Uncertainty principles compared for an inverse-square-plus-quartic potential in three dimensions

(a) A particle in three dimensions has H = −∇² + V with V = r⁴ + 10/r² (ħ²/2m = 1). E₀ is its lowest energy with angular momentum ℓ = 1. Find which inequalities for the kinetic energy T bound E₀, and how well.
(b) As in (a), with V = r⁴ + 14/r² and ℓ = 2.
(c) As in (a), with V = r⁴ + 18/r² and ℓ = 3.

Bounds are rounded outwards (lower ones down, upper ones up). Gaps and percentages come from the rounded numbers as printed.

(a) Writing ψ = rYf(r), with Y a spherical harmonic, makes f a radial function in 5 dimensions, with ∇²f = f″ + 4f′/r and weight r⁴.

The radial field r^q has divergence (q + 4)r^(q − 1), so Cauchy–Schwarz gives 4T⟨r^(2q)⟩ ≥ (q + 4)²⟨r^(q − 1)⟩². The power means ⟨r^k⟩^(1/k) grow with k.

Hardy, q = −1. T ≥ (9/4)⟨1/r²⟩, so H ≥ U = r⁴ + 49/(4r²), and
  r²(U − 10) = r⁶ − 10r² + 49/4 = r²(r² − 2)² + 4(r² − 7/4)² ≥ 0
gives E₀ ≥ 10.

Coulomb, q = 0. With s = 1/⟨1/r⟩, T ≥ 4/s², while ⟨r⁴⟩ ≥ s⁴ and ⟨1/r²⟩ ≥ 1/s². So ⟨H⟩ ≥ F = s⁴ + 14/s², and
  s²(F − 175/16) = s⁶ − 175s²/16 + 14 = s²(s² − 7/4)² + (7/2)(s² − 2)² ≥ 0
gives E₀ ≥ 175/16 > 10.937.

Heisenberg, q = 1. With s = √⟨r²⟩, T ≥ 25/(4s²), while ⟨r⁴⟩ ≥ s⁴ and ⟨1/r²⟩ ≥ 1/s². So ⟨H⟩ ≥ F = s⁴ + 65/(4s²), and
  s²(F − 121/10) = s⁶ − 121s²/10 + 65/4 = (s² − 2)²(s² + 79/20) + (1/20)(s² − 3)² ≥ 0
gives E₀ ≥ 121/10 = 12.1.

Upper bound. The mean energy of any trial state is at least E₀. Take f = φ = r^(5/2) e^(−5r²/4), so that f′/φ = 5/(2r) − 5r/2. Averaging over the normalized φ², ⟨rⁿ⁺²⟩/⟨rⁿ⟩ = (n + 10)/5, so ⟨1/r²⟩ = 5/8, ⟨r²⟩ = 2 and ⟨r⁴⟩ = 24/5. Then
  kinetic = ⟨25r²/4 − 25/2 + 25/(4r²)⟩ = 25/2 − 25/2 + 125/32 = 125/32
  potential = ⟨r⁴ + 10/r²⟩ = 24/5 + 25/4 = 221/20
and E₀ ≤ 125/32 + 221/20 = 2393/160 < 14.957.

So 12.100 ≤ E₀ ≤ 14.957, a gap of 46% of the height above the bottom of the well (6.15). Numerically (uncertified) E₀ ≈ 14.9234. On the same scale the lower bounds 10.000, 10.937 and 12.100 miss it by 80%, 65% and 46%, and the upper by 0.55%.

(b) Writing ψ = r²Yf(r), with Y a spherical harmonic, makes f a radial function in 7 dimensions, with ∇²f = f″ + 6f′/r and weight r⁶.

The radial field r^q has divergence (q + 6)r^(q − 1), so Cauchy–Schwarz gives 4T⟨r^(2q)⟩ ≥ (q + 6)²⟨r^(q − 1)⟩².

Hardy, q = −1. T ≥ (25/4)⟨1/r²⟩, so H ≥ U = r⁴ + 81/(4r²), and
  r²(U − 14) = r⁶ − 14r² + 81/4 = r²(r² − 2)² + 4(r² − 9/4)² ≥ 0
gives E₀ ≥ 14.

Coulomb, q = 0. With s = 1/⟨1/r⟩, T ≥ 9/s², while ⟨r⁴⟩ ≥ s⁴ and ⟨1/r²⟩ ≥ 1/s². So ⟨H⟩ ≥ F = s⁴ + 23/s², and
  s²(F − 61/4) = s⁶ − 61s²/4 + 23 = (s² − 9/4)²(s² + 359/80) + (1/80)(s² − 19/4)² ≥ 0
gives E₀ ≥ 61/4 = 15.25.

Heisenberg, q = 1. With s = √⟨r²⟩, T ≥ 49/(4s²), while ⟨r⁴⟩ ≥ s⁴ and ⟨1/r²⟩ ≥ 1/s². So ⟨H⟩ ≥ F = s⁴ + 105/(4s²), and
  s²(F − 50/3) = s⁶ − 50s²/3 + 105/4 = (s² − 7/3)²(s² + 89/21) + (3/7)(s² − 49/18)² ≥ 0
gives E₀ ≥ 50/3 > 16.666.

Upper bound. Take f = φ = r^(5/2) e^(−5r²/4), so that f′/φ = 5/(2r) − 5r/2. Averaging over the normalized φ², ⟨rⁿ⁺²⟩/⟨rⁿ⟩ = (n + 12)/5, so ⟨1/r²⟩ = 1/2, ⟨r²⟩ = 12/5 and ⟨r⁴⟩ = 168/25. Then
  kinetic = ⟨25r²/4 − 25/2 + 25/(4r²)⟩ = 15 − 25/2 + 25/8 = 45/8
  potential = ⟨r⁴ + 14/r²⟩ = 168/25 + 7 = 343/25
and E₀ ≤ 45/8 + 343/25 = 3869/200 = 19.345.

So 16.666 ≤ E₀ ≤ 19.345, a gap of 32% of the height above the bottom of the well (8.32). Numerically (uncertified) E₀ ≈ 19.3012. On the same scale the lower bounds 14.000, 15.250 and 16.666 miss it by 64%, 49% and 32%, and the upper by 0.53%.

(c) Writing ψ = r³Yf(r), with Y a spherical harmonic, makes f a radial function in 9 dimensions, with ∇²f = f″ + 8f′/r and weight r⁸.

The radial field r^q has divergence (q + 8)r^(q − 1), so Cauchy–Schwarz gives 4T⟨r^(2q)⟩ ≥ (q + 8)²⟨r^(q − 1)⟩².

Hardy, q = −1. T ≥ (49/4)⟨1/r²⟩, so H ≥ U = r⁴ + 121/(4r²), and
  r²(U − 55/3) = r⁶ − 55r²/3 + 121/4 = r²(r² − 5/2)² + 5(r² − 59/24)² + 19/576 ≥ 0
gives E₀ ≥ 55/3 > 18.333.

Coulomb, q = 0. With s = 1/⟨1/r⟩, T ≥ 16/s², while ⟨r⁴⟩ ≥ s⁴ and ⟨1/r²⟩ ≥ 1/s². So ⟨H⟩ ≥ F = s⁴ + 34/s², and
  s²(F − 79/4) = s⁶ − 79s²/4 + 34 = (s² − 5/2)²(s² + 4) + (s² − 3)² ≥ 0
gives E₀ ≥ 79/4 = 19.75.

Heisenberg, q = 1. With s = √⟨r²⟩, T ≥ 81/(4s²), while ⟨r⁴⟩ ≥ s⁴ and ⟨1/r²⟩ ≥ 1/s². So ⟨H⟩ ≥ F = s⁴ + 153/(4s²), and
  s²(F − 64/3) = s⁶ − 64s²/3 + 153/4 = (s² − 8/3)²(s² + 16/3) + 35/108 ≥ 0
gives E₀ ≥ 64/3 > 21.333.

Upper bound. Take f = φ = r^(7/2) e^(−3r²/2), so that f′/φ = 7/(2r) − 3r. Averaging over the normalized φ², ⟨rⁿ⁺²⟩/⟨rⁿ⟩ = (n + 16)/6, so ⟨1/r²⟩ = 3/7, ⟨r²⟩ = 8/3 and ⟨r⁴⟩ = 8. Then
  kinetic = ⟨9r² − 21 + 49/(4r²)⟩ = 24 − 21 + 21/4 = 33/4
  potential = ⟨r⁴ + 18/r²⟩ = 8 + 54/7 = 110/7
and E₀ ≤ 33/4 + 110/7 = 671/28 < 23.965.

So 21.333 ≤ E₀ ≤ 23.965, a gap of 24% of the height above the bottom of the well (11.0). Numerically (uncertified) E₀ ≈ 23.9406. On the same scale the lower bounds 18.333, 19.750 and 21.333 miss it by 51%, 38% and 24%, and the upper by 0.22%.